Sturmian bounds for H₈⁷⁺ as a piece of the face-centred cubic lattice

Nuclei 1–8, each of charge 1, are fixed at (0,0,0), (0,0,2), (0,1,1), (1,0,1), (1,1,0), (1,1,2), (1,2,1) and (2,1,1), in units of 2.5/√2. An electron in ℝ³, at distances r₁, …, r₈ from them, has H = −½Δ − 1/r₁ − … − 1/r₈ in atomic units. We enclose its ground energy E.

Bounds are rounded outwards (lower ones down, upper ones up), and the ratios Mv/v up for E's lower bound and down for its upper one. Gaps and percentages of −E come from the printed bounds.

The point group C₂v makes the sites within {1,2}, {3,4}, {5,6} and {7,8} equivalent. The table gives the distances Rᵢⱼ, the potential of the other charges Zⱼ, and ⟨H⟩ (rounded up) in each nucleus's own 1s orbital. Distances, overlaps and matrices are shown rounded, but used unrounded.
site | to 1 | to 2 | to 3 | to 4 | to 5 | to 6 | to 7 | to 8 | Σ Zⱼ/Rᵢⱼ | 1s energy
1 | 0 | 3.54 | 2.5 | 2.5 | 2.5 | 4.33 | 4.33 | 4.33 | 2.18 | −2.64
3 | 2.5 | 2.5 | 0 | 2.5 | 2.5 | 2.5 | 2.5 | 3.54 | 2.68 | −3.12
5 | 2.5 | 4.33 | 2.5 | 2.5 | 0 | 3.54 | 2.5 | 2.5 | 2.51 | −2.96
7 | 4.33 | 4.33 | 2.5 | 3.54 | 2.5 | 2.5 | 0 | 2.5 | 2.34 | −2.80
Site 3 gives E ≤ −3.12, and merging all 8 units of charge gives E ≥ −32.

In the inner product of −½Δ + k²/2, k/rᵢ = Σₙ Pᵢₙ/n, where Pᵢₙ projects on the n² Sturmians of shell n about site i (hydrogen orbitals, all with exponent k). So H ≥ −k²/2 exactly when K = Σ ZᵢPᵢₙ/n is at most k (Birman–Schwinger). Past shell N, replacing 1/n by 1/(N+1) raises K and gives a lower bound on E, while replacing it by 0 gives an upper bound. As Σₙ Pᵢₙ = 1, either leaves a finite matrix.

For N = 1, K ≤ 4 + ½Σ ZᵢPᵢ₁, and that sum's nonzero eigenvalues are those of Mᵢⱼ = S(Rᵢⱼ)Zⱼ, with the overlap S(R) = (1+kR)e^(−kR). For a positive v, the top one lies between the least and greatest (Mv)ᵢ/vᵢ (Collatz–Wielandt). At k = 4.6, S(2.5) = 0.00013 and the rest are under 0.0005. With v = 1 the greatest ratio is 1.001. So K ≤ 4 + 1.001/2 ≤ 4.6, and E ≥ −10.58.
For the upper bound, K ≥ Σ ZᵢPᵢ₁. At k = 1.5, S(2.5) = 0.112, S(3.54) = 0.031 and S(4.33) = 0.011. Here are M, with its columns summed over equivalent sites, and a v:
M | 1,2 | 3,4 | 5,6 | 7,8 | v | Mv/v
1 | 1.031 | 0.223 | 0.123 | 0.023 | 3 | 1.515
3 | 0.223 | 1.112 | 0.223 | 0.143 | 4 | 1.609
5 | 0.123 | 0.223 | 1.031 | 0.223 | 4 | 1.514
7 | 0.023 | 0.143 | 0.223 | 1.112 | 3 | 1.623
So K reaches 1.514 ≥ 1.5, and E ≤ −1.125.

More shells, with k tuned, give these bounds in interval arithmetic. Only functions invariant under C₂v are needed, as the ground state is positive.
N | functions | tail 8/(N+1) | lower | upper | gap/(−E) | time
1 | 4 | 4 | −10.2 | −1.1 | 258% | 20 ms
2 | 16 | 8/3 | −5.59 | −1.85 | 106% | 20 ms
3 | 40 | 2 | −4.01 | −2.56 | 41% | 20 ms
4 | 80 | 8/5 | −3.65 | −3.10 | 16% | 30 ms
6 | 224 | 8/7 | −3.550 | −3.493 | 1.6% | 70 ms
8 | 480 | 8/9 | −3.538 | −3.517 | 0.60% | 0.2 s
12 | 1456 | 8/13 | −3.5327 | −3.5274 | 0.15% | 2.1 s
13 | 1820 | 4/7 | −3.5323 | −3.5281 | 0.12% | 3.3 s
From N = 8 to 13 the gap falls like N^−3.3. The upper bound passes site 3's −3.12 by N = 6. An uncertified Ritz calculation in 380 Gaussians gives −3.5307.

A cut only misprices the weight beyond it. Here, uncertified, are the N = 13 trial state's weights ⟨Pᵢₙ⟩ in percent, the Gaussians' ⟨1/rᵢ⟩ = −∂E/∂Zᵢ, and the same derivative of the N = 2 lower bound.
site | n=1 | 2 | 3 | 4 | 5 | 6 | n>6 | ⟨1/rᵢ⟩ | at N=2
1 | 1.3 | 5.5 | 17.1 | 30.8 | 27.8 | 11.6 | 5.9 | 0.390 | 1.24
3 | 13.9 | 24.1 | 30.1 | 22.6 | 6.8 | 0.6 | 1.9 | 0.658 | 1.51
5 | 6.5 | 15.5 | 27.7 | 29.9 | 15.0 | 2.8 | 2.6 | 0.528 | 1.41
7 | 3.0 | 9.3 | 22.4 | 31.8 | 22.5 | 7.1 | 3.9 | 0.443 | 1.32
So ⟨−½Δ⟩ ≈ −3.531 + 2×0.390 + 2×0.658 + 2×0.528 + 2×0.443 ≈ 0.51. Cutting only some sites from 8 shells to 2 drops the lower bound from −3.538 to −3.910 for {1,2} (11% of −E), −3.863 for {7,8} (9.2%), −3.749 for {5,6} (6.0%) and −3.678 for {3,4} (4.0%).

Taking one nucleus away, with the others fixed, releases its repulsion less the rise in E:
removed | N | new E | repulsion lost | net energy released
1 | 13 | [−3.1753, −3.1715] | [2.1756, 2.1757] | [1.8148, 1.8229]
3 | 9 | [−3.012, −2.996] | [2.6828, 2.6829] | [2.146, 2.167]
5 | 9 | [−3.089, −3.075] | [2.5137, 2.5138] | [2.056, 2.075]
7 | 9 | [−3.141, −3.128] | [2.3447, 2.3448] | [1.940, 1.958]
Losing nucleus 3 provably releases most among these.